The Ising ferromagnet in a field on the medial trellis lattice, from its Lee–Yang zeros

The infinite medial trellis lattice has sites A to E in each cell (r₁,r₂). The bonds are A–B, A–B(1,0), A–D(1,−1), A–E(0,−1), B–C, B–C(−1,0), C–D, C–E, D–E, D–E(−1,0) and their translates, where a bare letter means cell 0. Relative to all spins up, each bond of unlike spins has weight u = e^(−2βJ) = 3/5, and each down spin z = e^(−2βh) = 1/3. Bound p = lim (ln Z)/N per site.

Bounds, including that on the zeros' angle, are rounded outwards (lower ones down, upper ones up). Gaps come from the printed numbers.

By Lee and Yang all zeros lie at z = e^(iθ), so p is the mean of g(x) = ½ ln(4/9 + (1/3)x) over x = 2 − 2cos θ in [0, 4], and g's derivatives alternate in sign. The cluster expansion p = Σ bₖzᵏ gives cₖ = ⟨cos kθ⟩ = −k bₖ, and then ⟨x⟩ = 2 − 2c₁, ⟨x²⟩ = 6 − 8c₁ + 2c₂, and so on.

A cell has five sites of coordination 4, ten bonds, two triangles and one four-ring. Expanding the density of down spins on Weitz's tree of self-avoiding walks gives:
b₁ = u⁴, so c₁ = −81/625
b₂ = 2u⁶ − (5/2)u⁸, so c₂ ≈ −0.1026
b₃ = (2/5)u⁶ + (24/5)u⁸ − (74/5)u¹⁰ + (149/15)u¹², so c₃ ≈ −0.09425
b₄ = (13/5)u⁸ + (46/5)u¹⁰ − (341/5)u¹² + (522/5)u¹⁴ − (193/4)u¹⁶, so c₄ ≈ −0.07617
b₅ = (2/5)u⁸ + (64/5)u¹⁰ − (23/5)u¹² − (1286/5)u¹⁴ + (3646/5)u¹⁶ − (3714/5)u¹⁸ + (1312/5)u²⁰, so c₅ ≈ −0.06210
b₆ = (26/5)u¹⁰ + (231/5)u¹² − (932/5)u¹⁴ − 678u¹⁶ + (60094/15)u¹⁸ − 7019u²⁰ + (26798/5)u²² − (46021/30)u²⁴, so c₆ ≈ −0.04916
The next cₖ are about −0.0377, −0.0244, −0.0124, −0.00166, 0.00704.

For k = 0, 1, …, the moments mₖ = ⟨xᵏ⟩ begin 1, 1412/625, 533712/78125, then about 22.8448, 80.1228, 288.881. The means of (4 − x)xᵏ begin 1088/625, 172288/78125, then about 4.48127, 11.2563, 31.6104. These means, and the rules and series below, use the unrounded cₖ.

A Gauss, Radau or Lobatto rule replaces the spectrum by a few weighted nodes with the same moments up to order K, fixing none, one or both ends of x's range as nodes. The others are the roots of a polynomial that is orthogonal under the weight which vanishes at those ends. The rule integrates a Hermite interpolant of g, whose remainder has one sign, so rules with a node at 0 give lower bounds and the others upper bounds.
K = 1: Lobatto gives (272/625) g(0) + (353/625) g(4) ≈ −0.176 + 0.162, so p ≥ −0.014.
   Gauss gives g(1412/625), so p ≤ 0.091.
K = 2: Radau gives 0.2529 g(0) + 0.7471 g(3.024) ≈ −0.103 + 0.139, so p ≥ 0.036.
   Radau gives 0.63691 g(1.2668) + (659/1815) g(4) ≈ −0.0456 + 0.1045, so p ≤ 0.059.
K = 3: Lobatto gives 0.1639 g(0) + 0.5515 g(2.032) + 0.2846 g(4) ≈ −0.0665 + 0.0317 + 0.0819, so p ≥ 0.0471.
   Gauss, from the roots of x² − 4.2900x + 2.8604, gives 0.4567 g(0.8257) + 0.54329 g(3.4643) ≈ −0.07512 + 0.12754, so p ≤ 0.0525.
K = 4: Radau, from the roots of x² − 5.0490x + 5.1557, gives 0.11258 g(0) + 0.43515 g(1.4211) + 0.45227 g(3.6279) ≈ −0.04565 − 0.01858 + 0.11376, so p ≥ 0.0495.
   Radau, from the roots of x² − 3.306129x + 1.614022, gives 0.34902 g(0.59543) + 0.42856 g(2.7107) + 0.22242 g(4) ≈ −0.0771 + 0.0640 + 0.0640, so p ≤ 0.0509.

Gaps are relative to the last row's midpoint, p ≈ 0.0504, and K = 9 is skipped.
K | p ≥ | p ≤ | gap/p
5 | 0.05014 | 0.05051 | 0.73%
6 | 0.05030 | 0.05041 | 0.22%
7 | 0.050348 | 0.050377 | 0.058%
8 | 0.0503613 | 0.0503695 | 0.016%
10 | 0.05036599 | 0.05036667 | 0.0013%
11 | 0.05036629 | 0.05036650 | 0.00042%
These rules and 11 exact moments took 4 s. Up to K = 1 the lower rules don't beat the trivial p ≥ 0. The cluster expansion begins with about 0.04320 + 0.005702 + 0.001164 + 0.0002351 ≈ 0.05030. Over a range of z, K = 8 gives:
z | p ≥ | p ≤
1/10 | 0.013506 | 0.013507
1/4 | 0.036186 | 0.036188
1/3 | 0.050361 | 0.050370
1/2 | 0.08314 | 0.08341
3/4 | 0.1449 | 0.1522
9/10 | 0.179 | 0.211

The magnetization is M = ⟨(8/9)/(4/9 + (1/3)x)⟩. That function's derivatives have the opposite signs, so the K = 11 rules swap sides and give 0.8812374 ≤ M ≤ 0.8812421. The lowest node of the upper rule for p, x = 0.203, proves that zeros come within 0.455 radians of z = 1.